A semiclassical series with a proved remainder for a deep well in hyperbolic space

(a) A particle in three-dimensional hyperbolic space of curvature −1 has H = −∇² + V with V = g²F² and F = (cosh²r + 4) tanh r (ħ²/2m = 1), where r is the distance from a fixed point. E₀ is its lowest energy. Enclose E₀ for every g > 0.
(b) As in (a), with F = (cosh²r + 2) tanh r.
(c) As in (a), with F = (cosh²r + 1) tanh r.

Bounds are rounded outwards (lower ones down, upper ones up). Percentage gaps come from the rounded numbers as printed.

(a) The ground state has no node, so work among radial states. Here ∇²ψ = ψ″ + 2ψ′ coth r, with weight sinh²r. Put y = sech²r ∈ (0, 1], so that y′ = −2y tanh r, tanh²r = 1 − y.

If exp(−∫W) decays, E₀ lies between the extremes of the local energy U = V + div W − W², where div W = W′ + 2W coth r. With W = gF + W₁, U = g(div F − 2FW₁) + A, where A = div W₁ − W₁². F grows while the corrections stay bounded, so the decay is assured.

Here div F = 4/y + 7 + 4y, which is 15 where F = 0. W₁ = −(2(y − 1)/(1 + 4y)) tanh r makes the bracket equal to that everywhere, and A = −2y(y − 1)(23 + 2y)/(1 + 4y)². Now
  (1 + 4y)²A = 46y − 42y² − 4y³ = y(1 − y)(46 + 4y) ≥ 0
  (1 + 4y)²(19/8 − A) = 19/8 − 27y + 80y² + 4y³ = (y − 1/6)²(244/3 + 4y) + 25/216 ≥ 0
so 15g ≤ E₀ ≤ 15g + 19/8.

Next add W₂/g, with W₂ = A/(2F) = (y²(23 + 2y)/(1 + 4y)³) tanh r. Then U = 15g + B/g − W₂²/g², where B = div W₂ − 2W₁W₂ = −3y²(46 − 217y + 46y²)/(1 + 4y)⁴. Now
  (1 + 4y)⁴((1/3)B + 1/15) = 1/15 + 16y/15 − 198y²/5 + 3511y³/15 − 434y⁴/15 = (y − 1/10)²[y(5707/25 − 434y/15) + 4759/750] + 241/75000 + 397y/7500 ≥ 0
  (1 + 4y)⁴(11/50 − (1/3)B) = 11/50 + 88y/25 + 1678y²/25 − 4017y³/25 + 2558y⁴/25 = (2558/25)y²(y − 3/4)² + y²(1913/200 − 36y/5) + 88y/25 + 11/50 ≥ 0
  (1 + 4y)⁶(1/25 − W₂²) = 1/25 + 24y/25 + 48y²/5 + 256y³/5 − 1877y⁴/5 + 17069y⁵/25 + 6296y⁶/25 + 4y⁷ = y³(y − 1/4)²(80943/100 + 6346y/25 + 4y²) + 977y³/1600 + 269y⁴/20 + 48y²/5 + 24y/25 + 1/25 ≥ 0
so 15g − 1/(5g) − 1/(25g²) ≤ E₀ ≤ 15g + 33/(50g).

The earlier formula gives the better lower bound at g = 1/4, 1 and 4, and the better upper bound at g = 1/4. At three couplings, the best bounds on E₀ and their gap as a share of the energy itself are
g | lower | upper | numerical (uncertified) | gap
1/4 | 3.75 | 6.13 | 5.11 | 47%
1 | 15.00 | 15.66 | 15.57 | 4.2%
4 | 60.000 | 60.165 | 60.151 | 0.27%

(b) Here div F = 4/y + 3 + 2y, which is 9 where F = 0. W₁ = −((y − 2)/(1 + 2y)) tanh r makes the bracket equal to that everywhere, and A = −y(−26 + 16y + y²)/(1 + 2y)². Now
  (1 + 2y)²A = 26y − 16y² − y³ = y(1 − y)(17 + y) + 9y ≥ 0
  (1 + 2y)²(5/2 − A) = 5/2 − 16y + 26y² + y³ = (128/5)(y − 5/16)² + 2y²/5 + y³ ≥ 0
so 9g ≤ E₀ ≤ 9g + 5/2.

Next add W₂/g, with W₂ = (A − 1)/(2F) = (y(−1 + 21y + y²)/(2(1 + 2y)³)) tanh r. Then U = 9g + 1 + B/g − W₂²/g², where B = div W₂ − 2W₁W₂ = −y(−4 + 147y − 399y² + 67y³)/(2(1 + 2y)⁴). Now
  (1 + 2y)⁴(B + 1/3) = 1/3 + 14y/3 − 131y²/2 + 1261y³/6 − 169y⁴/6 = (y − 1/6)²[y(1807/9 − 169y/6) + 53/24] + (235/864 − 113y/648) ≥ 0
  (1 + 2y)⁴(7/6 − B) = 7/6 + 22y/3 + 203y²/2 − 973y³/6 + 313y⁴/6 = (1 − y)[y²(110 − 313y/6) + 17y/2 + 7/6] ≥ 0
  (1 + 2y)⁶(1/16 − W₂²) = 1/16 + 3y/4 + 7y²/2 + 83y³/4 − 421y⁴/4 + 445y⁵/4 + 57y⁶/4 + y⁷/4 = y²(y − 1/2)²(205/16 + 2011y/16 + 29y²/2 + y³/4) + 19y²/64 + 137y³/64 + 4y⁴ + 3y/4 + 1/16 ≥ 0
so 9g + 1 − 1/(3g) − 1/(16g²) ≤ E₀ ≤ 9g + 1 + 7/(6g).

The earlier formula gives the better upper bound at g = 1/2. At three couplings, the best bounds on E₀ and their gap as a share of the energy itself are
g | lower | upper | numerical (uncertified) | gap
1/2 | 4.58 | 7.00 | 6.45 | 38%
2 | 18.81 | 19.59 | 19.46 | 4.0%
8 | 72.957 | 73.146 | 73.139 | 0.26%

(c) Here div F = 4/y + 1 + y, which is 6 where F = 0. W₁ = −((y − 4)/(2(1 + y))) tanh r makes the bracket equal to that everywhere, and A = −y(−64 + 27y + y²)/(4(1 + y)²). Now
  (1 + y)²A = 16y − 27y²/4 − y³/4 = y(1 − y)(7 + y/4) + 9y ≥ 0
  (1 + y)²(17/6 − A) = 17/6 − 31y/3 + 115y²/12 + y³/4 = (961/102)(y − 17/31)² + 11y²/68 + y³/4 ≥ 0
so 6g ≤ E₀ ≤ 6g + 17/6.

Next add W₂/g, with W₂ = (A − 9/4)/(2F) = (y(−9 + 37y + y²)/(8(1 + y)³)) tanh r. Then U = 6g + 9/4 + B/g − W₂²/g², where B = div W₂ − 2W₁W₂ = −3y(−6 + 58y − 91y² + 10y³)/(4(1 + y)⁴). Now
  (1 + y)⁴(B + 3/8) = 3/8 + 6y − 165y²/4 + 279y³/4 − 57y⁴/8 = (y − 1/3)²[y(65 − 57y/8) + 23/8] + 1/18 + 25y/36 ≥ 0
  (1 + y)⁴(11/8 − B) = 11/8 + y + 207y²/4 − 251y³/4 + 71y⁴/8 = (1 − y)[y²(431/8 − 71y/8) + 17y/8 + 9/8] + 1/4 ≥ 0
  (1 + y)⁶(1/30 − W₂²) = 1/30 + y/5 − 49y²/64 + 2369y³/192 − 1985y⁴/64 + 6449y⁵/320 + 1127y⁶/960 + y⁷/64 = (12005/16384)y(y − 128/245)² + y³(y − 3/4)²(18371/1024 + 2299y/1920 + y²/64) + 4y³(y − 3/5)² + 1427y³/19200 + 11y⁴/512 + 1/30 ≥ 0
so 6g + 9/4 − 3/(8g) − 1/(30g²) ≤ E₀ ≤ 6g + 9/4 + 11/(8g).

The earlier formula gives the better upper bound at g = 1. At three couplings, the best bounds on E₀ and their gap as a share of the energy itself are
g | lower | upper | numerical (uncertified) | gap
1 | 7.84 | 8.84 | 8.64 | 12%
4 | 26.15 | 26.60 | 26.48 | 1.7%
16 | 98.226 | 98.336 | 98.327 | 0.11%